12 bosons with Coulomb and harmonic forces in 2D

In the 2D continuum (ħ = 1), 12 bosons have H = Σ pᵢ²/2 + Σ (−1/rᵢⱼ + 2rᵢⱼ²), with 66 pairs. Bound the lowest energy E at zero total momentum.

Final and intermediate bounds are rounded outwards (lower ones down, upper ones up), with their coefficients rounded in the safe direction. Gaps come from the printed numbers.

1. Hall and Post's identity. At zero total momentum Σ pᵢ² = Σ (pᵢ − pⱼ)²/12, so H is 1/6 of a sum over pairs of h = −∇² − 6/r + 12r².

2. A Coulomb envelope. Positive powers of r are convex in 1/r, so they lie above their tangents, and −∇² − g/r ≥ −g²/(2ℓ + 1)² at angular momentum ℓ.
Touching at r = 0.08, h ≥ −∇² + 0.2304 − 6.012288/r ≥ 0.2304 − 6.012288²/1 ≥ −35.92.
So E ≥ 11(−35.92) ≥ −395.2.

3. Local energies. If φu > 0 and Q = r(h − ε)(φu)/φ ≥ 0, then h ≥ ε at that angular momentum, by Barta's inequality. The polynomial u is the series solution of Q = 0, cut off and rounded down.
ε = −46, φ = exp(−6.1r − 0.86r²): Q = −ru″ − (1 − 12.2r − 3.44r²)u′ + (0.1 + 12.23r − 20.984r² + 9.0416r³)u.
Then u = 1 + 0.1r gives Q ≥ 13.4r − 19.5r² + 6.94r³ + 0.904r⁴ ≥ r(r − 1.2)²(9.10 + 0.904r), term by term.
ε = −35.9, φ = exp(−6.1r − 0.86r²): Q = −ru″ − (1 − 12.2r − 3.44r²)u′ + (0.1 + 2.13r − 20.984r² + 9.0416r³)u.
Then u = 1 + 0.1r + 0.84r² gives Q ≥ 0.153r² + 14.5r³ − 16.8r⁴ + 7.59r⁵ ≥ 0, as 16.8² ≤ 4·14.5·7.59.
ε = −35.65, φ = exp(−6.4r − 0.86r²): Q = −ru″ − (1 − 12.8r − 3.44r²)u′ + (0.4 − 1.87r − 22.016r² + 9.0416r³)u.
Then u = 1 + 0.4r + 0.8525r² + 0.08633r³ gives Q ≥ 0.00003r² + 7.8558r³ − 14.423r⁴ + 5.8073r⁵ + 0.78056r⁶ ≥ r³(r − 1.029)²(7.4136 + 0.78056r), term by term.
The first polynomial gives E ≥ 11(−46) = −506, and the last E ≥ 11(−35.65) ≥ −392.2.

4. A trial state. With all 12 in exp(−r²/2), the relative motion has the oscillator energy 11, half of it kinetic, and Σ⟨1/rᵢⱼ⟩ = 66·√(π/2) ≥ 82.718 and Σ⟨rᵢⱼ²⟩ = 66·2 = 132.

5. The upper bound. Stretching that state by t gives ⟨H⟩ ≤ 11/(2t²) − 82.718/t + 264t². At t = 0.13, E ≤ −306.3.

Result: −392.2 ≤ E ≤ −306.3. Relative to the trial state's kinetic energy, (11/2)/0.13² ≈ 325, the gaps are 27.4% (Coulomb envelope), 61.4% (first polynomial) and 26.4% (last polynomial). The pair's numerical solution, which guided each ε, would give −390.7 (uncertified).

Second case. 12 bosons have H = Σ pᵢ²/2 + Σ (−1/rᵢⱼ + 8rᵢⱼ²), with 66 pairs.

1. Hall and Post's identity. At zero total momentum Σ pᵢ² = Σ (pᵢ − pⱼ)²/12, so H is 1/6 of a sum over pairs of h = −∇² − 6/r + 48r².

2. A Coulomb envelope.
Touching at r = 0.08, h ≥ −∇² + 0.9216 − 6.049152/r ≥ 0.9216 − 6.049152²/1 ≥ −35.68.
So E ≥ 11(−35.68) ≥ −392.5.

3. Local energies.
ε = −42, φ = exp(−6.1r − 1.7r²): Q = −ru″ − (1 − 12.2r − 6.8r²)u′ + (0.1 + 11.59r − 41.48r² + 36.44r³)u.
Then u = 1 + 0.1r gives Q ≥ 12.8r − 39.7r² + 32.2r³ + 3.64r⁴ ≥ 0, as 39.7² ≤ 4·12.8·32.2.
ε = −34.34, φ = exp(−6.8r − 1.7r²): Q = −ru″ − (1 − 13.6r − 6.8r²)u′ + (0.8 − 5.1r − 46.24r² + 36.44r³)u.
Then u = 1 + 0.8r + 1.605r² gives Q ≥ 0.06r² + 13.090r³ − 45.064r⁴ + 58.486r⁵ ≥ 0, as 45.064² ≤ 4·13.090·58.486.
The first polynomial gives E ≥ 11(−42) = −462, and the last E ≥ 11(−34.34) ≥ −377.8.

4. A trial state. As in the last case.

5. The upper bound. Stretching that state by t gives ⟨H⟩ ≤ 11/(2t²) − 82.718/t + 1056t². At t = 0.126, E ≤ −293.2.

Result: −377.8 ≤ E ≤ −293.2. Relative to the trial state's kinetic energy, (11/2)/0.126² ≈ 346, the gaps are 28.7% (Coulomb envelope), 48.8% (first polynomial) and 24.5% (last polynomial). The pair's numerical solution would give −375.9 (uncertified).